Combining N-representability conditions on a budget: 8 electrons in 6 orbitals of hydroxyacetone with its C2–O3 bond stretched to 1.80 Å

Hydroxyacetone (C₃H₆O₂, SMILES CC(=O)CO, with its heavy atoms numbered from the left), with its C2–O3 bond stretched from 1.21 to 1.80 Å. We keep 8 electrons in 6 localized RHF/6-31G orbitals, and freeze the other 32. Filled in the mean field: 1 = s(O3), 2 = σ(C2–O3), 3 = p(O3), 4 = p′(O3). Empty: 5 = p(C2), 6 = σ*(C2–O3).

H = Σ h_pq E_pq + ½ Σ (pq|rs)(E_pq E_rs − δ_qr E_ps), where E_pq = a_p†a_q + b_p†b_q, and a and b annihilate up and down electrons. Our bounds are for this finite model, defined by these rounded integrals, with h_pq = h_qp, (pq|rs) = (qp|rs) = (rs|pq) and all others zero. Repulsion integrals under 2 were replaced by their mean field. All energies are in millihartree.
h11 = −5378, h22 = −3883, h33 = −4681, h44 = −4574, h55 = −2570, h66 = −4178, h12 = −301, h13 = 8, h16 = 112, h23 = −1, h24 = −1, h26 = 876, h36 = −2, h45 = 547, h56 = 1
(11|11) = 802, (11|22) = 458, (11|33) = 739, (11|44) = 712, (11|55) = 297, (11|66) = 639, (22|22) = 606, (22|33) = 453, (22|44) = 455, (22|55) = 481, (22|66) = 555, (33|33) = 749, (33|44) = 653, (33|55) = 297, (33|66) = 600, (44|44) = 699, (44|55) = 318, (44|66) = 588, (55|55) = 574, (55|66) = 410, (66|66) = 651
(12|12) = 40, (13|13) = 147, (14|14) = 138, (15|15) = 12, (16|16) = 105, (23|23) = 17, (24|24) = 22, (25|25) = 46, (26|26) = 168, (34|34) = 35, (35|35) = 3, (36|36) = 29, (45|45) = 49, (46|46) = 28, (56|56) = 23
(11|16) = 31, (11|26) = −193, (11|45) = −128, (22|12) = 34, (22|16) = −67, (22|26) = 46, (22|45) = 3, (33|12) = 23, (33|13) = −4, (33|16) = −11, (33|26) = −166, (33|36) = 2, (33|45) = −108, (44|12) = 23, (44|13) = −2, (44|16) = −14, (44|26) = −151, (44|45) = −116, (55|12) = 5, (55|16) = −43, (55|26) = 114, (55|45) = 57, (66|12) = 28, (66|13) = −2, (66|16) = −42, (66|26) = −89, (66|45) = −61
(12|16) = −61, (12|26) = −14, (12|45) = −2, (13|23) = 18, (13|36) = −14, (14|15) = −40, (14|24) = 19, (14|25) = 6, (14|46) = −13, (14|56) = 6, (15|24) = −6, (15|25) = −6, (15|46) = 2, (15|56) = −5, (16|26) = −10, (16|45) = −10, (23|36) = −19, (24|25) = 15, (24|46) = −16, (24|56) = 16, (25|46) = 9, (25|56) = 29, (26|45) = 74, (34|35) = −9, (46|56) = −4

What is the best lower bound on the energy E of the lowest singlet that we can find, if the conditions that we add to P, Q and G may cost 600 in all? The variational 2-RDM (two-electron reduced density matrix) lower bound, or bootstrap, is a semidefinite program. Its unknowns are the one- and two-body moments (expectation values), and it minimizes ⟨H⟩ under conditions that the true state meets. The moments that it finds, the minimizer, need not be those of any state. They can be taken real, and averaged over spin rotations. We start with the sum rules ⟨N⟩ = 8, ⟨E_pq N⟩ = 8⟨E_pq⟩ and ⟨S²⟩ = 0, and with ⟨O†O⟩ ≥ 0 for every O that removes two electrons (the P condition), adds two (Q) or moves one (G).

For orbital 1, say, α1 = a1†a1, β1 = b1†b1, α1′ = 1 − α1, n1 = E11, m1 = 2 − n1, S1 is its spin, and z1, s1 and d1 project on zero, single and double occupation. A configuration lists the number of electrons in each orbital. The upper bound comes from a trial state, here the lowest singlet eigenvector, at −21179.508. Its main configurations, with their weights rounded down, are 222200 74.3%, 222110 12.2%, 212111 8.4%, 202202 1.4%, 212201 1.3%, 222020 0.94%. Numbers are computed in floating point unless they are called proved. Proved bounds are rounded outwards. Unproved energies and gains can be off by 1 in their last digit, as we round them so that they add up. Working uses the printed numbers, an expectation value given without working uses the unrounded moments, and a 0 may be a small number rounded.

P, Q and G give −21187.696, which leaves a gap of 8.188. We show a few of the moments, rounded, in units of 10⁻⁴. We mostly pick ones that differ a lot from the trial state's, or that a test below depends on.
moment | meaning | trial state | minimizer
m2 | holes in σ(C2–O3) | 1355 | 1558
n6 | electrons in σ*(C2–O3) | 1432 | 1645
m2m4 | holes in σ(C2–O3) times holes in p′(O3) | 928 | 1119
m2n6 | holes in σ(C2–O3) times electrons in σ*(C2–O3) | 1649 | 2001
m4n5 | holes in p′(O3) times electrons in p(C2) | 2583 | 2875
E62 | an electron from σ(C2–O3) to σ*(C2–O3) | −2501 | −2532
E62E45 | electrons from σ(C2–O3) to σ*(C2–O3) and from p(C2) to p′(O3) | 374 | 742
Against the trial state, the minimizer changes the terms of H that move no electrons by +19.04. Among the others, it saves most on moving an electron from σ(C2–O3) to σ*(C2–O3) (−13.73), then two electrons from σ(C2–O3) and p′(O3) to p(C2) and σ*(C2–O3) (−6.44), then a pair from σ(C2–O3) to σ*(C2–O3) (−5.57).

Erdahl's T1 condition is ⟨O†O + OO†⟩ ≥ 0 for any sum O of products of three annihilators. The three-body terms cancel. T2 is like T1, but for products of a creator followed by two annihilators. The negative eigenvalues of the whole T1 matrix, over spin orbitals, add up to −970 in those units, with most weight on products of the orbitals 245 (13%), 256 (12%), 456 (10%) and 466 (10%). Those of T2 add up to −6278, led by 6†25 (6%), 2†46 (6%), 4†25 (4%) and 6†45 (4%).

To find the numbered tests, we scan thousands of simple inequalities at the minimizer, and pick a few that it breaks, favouring short ones with a large estimated gain.

(1) This tests the amplitude for moving two electrons from p′(O3) and p(C2) to σ(C2–O3) and σ*(C2–O3) with the T2 operators u = b4†a2a6, v = b6†a5a6 and w = b4†a1a2, writing (u,v) for ⟨u†v + vu†⟩.
(u,u) = ⟨α2β4′α6 + α2′β4α6′⟩ = ⟨½ m2 − ¼ m2m4 − ¼ m2n6 + ¼ m4n6 + ⅓ S2·S4 + ⅓ S2·S6 + ⅓ S4·S6⟩ = ½(1558) − ¼(1119) − ¼(2001) + ¼(1148) + ⅓(−300) + ⅓(−758) + ⅓(217) ≈ 5.7
(v,v) = ⟨α5α6β6′ + α5′α6′β6⟩ = ⟨½ n6 − d6 + ⅔ S5·S6⟩ = ½(1645) − 243 + ⅔(−299) ≈ 380
(w,w) = ⟨α1α2β4′ + α1′α2′β4⟩ = ⟨½ m4 + ¼ m1m2 − ¼ m1m4 − ¼ m2m4 + ⅓ S1·S2 + ⅓ S1·S4 + ⅓ S2·S4⟩ = ½(2539) + ¼(22) − ¼(40) − ¼(1119) + ⅓(−8) + ⅓(−3) + ⅓(−300) ≈ 882
(u,v) = ⟨−a2†b6†b4a5⟩ = ⟨−⅙ E24E65 − ⅓ E64E25⟩ = −⅙(−279) − ⅓(−124) ≈ 88
(u,w) = ⟨a6†a1α2′ − a6†a1β4′⟩ = ⟨⅙ E61m2 − ⅓ E61m4 + ⅙ E62E21 + ⅙ E64E41⟩ = ⅙(−51) − ⅓(317) + ⅙(37) + ⅙(131) ≈ −86
(v,w) = 0
For O = 9u − 2v + w, (O,O) = 81(5.7) + 4(380) + 882 − 36(88) + 18(−86) − 4(0) ≈ −1852, which is impossible. The trial state gives 733.

(2) This tests the amplitude for moving an electron from p′(O3) to p(C2) with the T2 operators u = E25a4, v = E25a5 and w = E52a4.
(u,u) = ⟨m4 − ½ m2m4 + ½ m2n5 − ½ m4n5 − 2 S2·S5⟩ = 2539 − ½(1119) + ½(1173) − ½(2875) − 2(226) = 676.5
(v,v) = ⟨1 − ½ m2 − n5 + d5 + ½ m2n5⟩ = 10000 − ½(1558) − 2575 + 179 + ½(1173) = 7411.5
(w,w) = ⟨2 − m2 − m4 − n5 + ½ m2m4 + ½ m2n5 + ½ m4n5 − 2 S2·S5⟩ = 20000 − 1558 − 2539 − 2575 + ½(1119) + ½(1173) + ½(2875) − 2(226) = 15459.5
(u,v) = ⟨−½ E54 + ½ E54n5 + ½ E54m2 − ½ E52E24⟩ = −½(4158) + ½(−770) + ½(304) − ½(−12) = −2306
(u,w) = ⟨E52²⟩ = −771
(v,w) = 0
For O = 20u + 6v + w, (O,O) = 400(676.5) + 36(7411.5) + 15459.5 + 240(−2306) + 40(−771) + 12(0) = −31406.5, which is impossible. The trial state gives 28031.

(3) This tests the amplitude for moving an electron from p′(O3) to p(C2) with the T2 operators u = E25a4, v = E25a5 and w = E65a5.
(u,u) = ⟨m4 − ½ m2m4 + ½ m2n5 − ½ m4n5 − 2 S2·S5⟩ = 2539 − ½(1119) + ½(1173) − ½(2875) − 2(226) = 676.5
(v,v) = ⟨1 − ½ m2 − n5 + d5 + ½ m2n5⟩ = 10000 − ½(1558) − 2575 + 179 + ½(1173) = 7411.5
(w,w) = ⟨½ n6 + d5 − ½ n5n6⟩ = ½(1645) + 179 − ½(1204) = 399.5
(u,v) = ⟨−½ E54 + ½ E54n5 + ½ E54m2 − ½ E52E24⟩ = −½(4158) + ½(−770) + ½(304) − ½(−12) = −2306
(u,w) = ⟨−½ E42E65 − ½ E62E45⟩ = −½(−795) − ½(742) = 26.5
(v,w) = ⟨½ E62 − ½ E62n5⟩ = ½(−2532) − ½(−1559) = −486.5
For O = 3u + v + w, (O,O) = 9(676.5) + 7411.5 + 399.5 + 6(−2306) + 6(26.5) + 2(−486.5) = −750.5, which is impossible. The trial state gives 752.

(4) This tests the amplitude for moving an electron from p′(O3) to p(C2) with the T2 operators u = b4†a2a6, v = b2†a4a6 and w = b2†a5a6.
(u,u) = ⟨α2β4′α6 + α2′β4α6′⟩ = ⟨½ m2 − ¼ m2m4 − ¼ m2n6 + ¼ m4n6 + ⅓ S2·S4 + ⅓ S2·S6 + ⅓ S4·S6⟩ = 5
(v,v) = ⟨β2′α4α6 + β2α4′α6′⟩ = ⟨½ m4 − ¼ m2m4 + ¼ m2n6 − ¼ m4n6 + ⅓ S2·S4 + ⅓ S2·S6 + ⅓ S4·S6⟩ = 923
(w,w) = ⟨β2′α5α6 + β2α5′α6′⟩ = ⟨1 − ½ m2 − ½ n5 − ½ n6 + ¼ m2n5 + ¼ m2n6 + ¼ n5n6 + ⅓ S2·S5 + ⅓ S2·S6 + ⅓ S5·S6⟩ = 7928
(u,v) = ⟨−a4†b4†b2a2⟩ = ⟨−½ E42²⟩ = −90
(u,w) = ⟨−a5†b4†b2a2⟩ = ⟨−½ E42E52⟩ = −112
(v,w) = ⟨−a5†a4 + a5†a4β2′ + a5†a4α6⟩ = ⟨−½ E54 + ⅓ E54m2 + ⅙ E54n6 − ⅙ E52E24 − ⅙ E64E56⟩ = −1925
For O = 13u + 3v + w, (O,O) = 169(5) + 9(923) + 7928 + 78(−90) + 26(−112) + 6(−1925) = −4402, which is impossible. The trial state gives 2129.

Braces limit O to some orbitals. Three sets in braces give the orbitals for each of O's three factors. Doublet or quartet limits O to that spin. We can ask that a few orbitals have a positive reduced density matrix, with only the electron numbers and spins that the other orbitals can complete. Its higher moments are new unknowns, shared with any other condition on those orbitals.
A condition's cost is its number of Lagrange multipliers: one for an equation or inequality, and r(r + 1)/2 for each spin block with r rows, which makes 2034 for P, Q and G. Its least eigenvalue is that of its matrix at the current minimizer, in the moments' units, with a row for each distinct product of operators. Its gain is the rise in the bound when we add it and solve again. A density matrix has a row for each allowed state. Higher moments are chosen to make the least eigenvalue as large as possible, even where kept conditions share them.
These are the candidates, each tried on its own. Some come from the tests. The others are of types drawn at random, with any orbitals picked from many choices for a large estimated gain, at this minimizer or at the one with another candidate added.
condition | cost | least eigenvalue | gain
(a) (1) with any coefficients | 6 | −22 | 0.273
(b) (3) with any coefficients | 6 | −68 | 0.243
(c) density matrix of {1,2,6} | 91 | −0.77 | 0.223
(d) quartet T2 on {2,4,5}†{2,5,6}{4,5,6} | 171 | −88 | 2.116
(e) T1 on {2,4,5,6} | 220 | −104 | 2.313
(f) T1 on {1,2,4,5} | 220 | −46 | 0.429
(g) quartet T2 on {1,2,4,6}†{2,5,6}{4,5,6} | 300 | −113 | 2.290
(h) T1 on {5,6}{2,5,6}{1,2,4,6} | 328 | −89 | 2.068

Do the gains add? We try some pairs.
conditions | cost | sum of their gains | gain together
(a) and (d) | 177 | 2.389 | 2.179
(a) and (f) | 226 | 0.702 | 0.716
(b) and (e) | 226 | 2.556 | 2.313
(b) and (f) | 226 | 0.672 | 0.438
(b) and (h) | 334 | 2.311 | 2.068
(c) and (e) | 311 | 2.536 | 2.594
(c) and (f) | 311 | 0.652 | 0.647
(c) and (g) | 391 | 2.513 | 2.522
(d) and (g) | 471 | 4.406 | 2.675
(d) and (h) | 499 | 4.184 | 2.359
(e) and (g) | 520 | 4.603 | 2.719
(f) and (h) | 548 | 2.497 | 2.146
Of these pairs, (e) and (g) overlap most, by 1.884. (c) and (e) help each other most, by 0.058.

These are all the combinations that fit the budget and leave no room for another candidate.
conditions | cost | sum of their gains | gain together
(a), (b), (c), (d) and (e) | 494 | 5.168 | 2.708
(a), (b), (c), (d) and (f) | 494 | 3.284 | 2.454
(a), (b), (c), (d) and (g) | 574 | 5.145 | 2.947
(a), (b), (c), (e) and (f) | 543 | 3.481 | 2.663
(a), (b), (c) and (h) | 431 | 2.807 | 2.298
(a), (b), (d) and (h) | 511 | 4.700 | 2.394
(a), (b), (e) and (g) | 532 | 5.119 | 2.719
(a), (b), (e) and (h) | 560 | 4.897 | 2.446
(a), (b), (f) and (g) | 532 | 3.235 | 2.368
(a), (b), (f) and (h) | 560 | 3.013 | 2.183
(a), (c), (d) and (h) | 596 | 4.680 | 2.640
(b), (c), (d) and (h) | 596 | 4.650 | 2.630
We keep (a), (b), (c), (d) and (g). Adding up the separate gains would have chosen (a), (b), (c), (d) and (e), and lost 0.239.

The gap is now 5.241. What is still wrong with the minimizer?
moment | meaning | trial state | minimizer
m2 | holes in σ(C2–O3) | 1355 | 1534
n6 | electrons in σ*(C2–O3) | 1432 | 1617
m2n6 | holes in σ(C2–O3) times electrons in σ*(C2–O3) | 1649 | 1934
S3·S5 | spin correlation of p(O3) and p(C2) | 0 | −18
E62 | an electron from σ(C2–O3) to σ*(C2–O3) | −2501 | −2582
Against the trial state, the minimizer changes the terms of H that move no electrons by +15.15. Among the others, it saves most on moving an electron from σ(C2–O3) to σ*(C2–O3) (−9.58), then two electrons from σ(C2–O3) and p′(O3) to p(C2) and σ*(C2–O3) (−5.51), then a pair from σ(C2–O3) to σ*(C2–O3) (−4.29).

The negative eigenvalues of T1 add up to −130, led by 266 (17%), 455 (10%), 256 (9%) and 255 (8%). Those of T2 add up to −1109, led by 5†45 (5%), 2†26 (5%), 4†26 (5%) and 6†26 (4%).

(5) An odd number of electrons in p(C2) leaves a net spin. With Y = n5 − 1 and T = 2 S3 + S5, Y + 2Tz is odd, so its square is at least 1, and averaging over rotations gives 3Y² + 4T² ≥ 3.
⟨Y²⟩ = ⟨1 − n5 + 2 d5⟩ = 10000 − 2546 + 2(144) = 7742
⟨T²⟩ = ⟨3 s3 + ¾ s5 + 4 S3·S5⟩ = 3(19) + ¾(2259) + 4(−18) ≈ 1679
⟨3Y² + 4T² − 3⟩ = 3(7742) + 4(1679) − 30000 = −58, which is impossible. The trial state gives 0.

(6) This tests the amplitude for moving two electrons from p′(O3) and p(C2) to σ(C2–O3) and σ*(C2–O3) with the T2 operators u = b4†a2a6, v = b4†a4a5 and w = b4†a1a6.
(u,u) = ⟨α2β4′α6 + α2′β4α6′⟩ = ⟨½ m2 − ¼ m2m4 − ¼ m2n6 + ¼ m4n6 + ⅓ S2·S4 + ⅓ S2·S6 + ⅓ S4·S6⟩ = 29
(v,v) = ⟨α4β4′α5 + α4′β4α5′⟩ = ⟨½ m4 − z4 + ⅔ S4·S5⟩ = 69
(w,w) = ⟨α1β4′α6 + α1′β4α6′⟩ = ⟨½ m1 − ¼ m1m4 − ¼ m1n6 + ¼ m4n6 + ⅓ S1·S4 + ⅓ S1·S6 + ⅓ S4·S6⟩ = 331
(u,v) = ⟨a2†a6†a5a4⟩ = ⟨⅙ E24E65 − ⅙ E64E25⟩ = −40
(u,w) = ⟨−a2†a1 + a2†a1β4′ + a2†a1α6⟩ = ⟨−½ E21 + ⅓ E21m4 + ⅙ E21n6 − ⅙ E24E41 − ⅙ E61E26⟩ = 56
(v,w) = ⟨a1†a6†a5a4⟩ = ⟨⅙ E14E65 − ⅙ E64E15⟩ = 8
For O = 5u + 3v − w, (O,O) = 25(29) + 9(69) + 331 + 30(−40) − 10(56) − 6(8) = −131, which is impossible. The trial state gives 56.

T2′ extends T2 by letting each of its two squares add its own single annihilators, on any of the same orbitals, to O.
Leaving out each addition in turn would lose 0.000, 0.000, 0.272, 0.425 and 0.493. So (1) with any coefficients, for one, could now be dropped. For comparison, P, Q and G would leave 5.000 with all of T1 at a cost of 2695, or 1.921 with all of T2′ at a cost of 30201.

For the conditions that we kept, the Lagrange multipliers write H as a constant plus terms with nonnegative expectation values (a sum-of-squares certificate, too long to print). Rounding them and the trial state, checking in exact arithmetic and rounding the result outwards proves −21184.750 ≤ E ≤ −21179.507.
Evaluating the certificate in the trial state shows where the remaining gap is, rounded so as to add up: 0.090 in P, 0.660 in Q, 3.989 in G, 0.108 in the density matrix of {1,2,6}, 0.163 in quartet T2 on {2,4,5}†{2,5,6}{4,5,6} and 0.231 in quartet T2 on {1,2,4,6}†{2,5,6}{4,5,6}. The other conditions have under 0.001 each.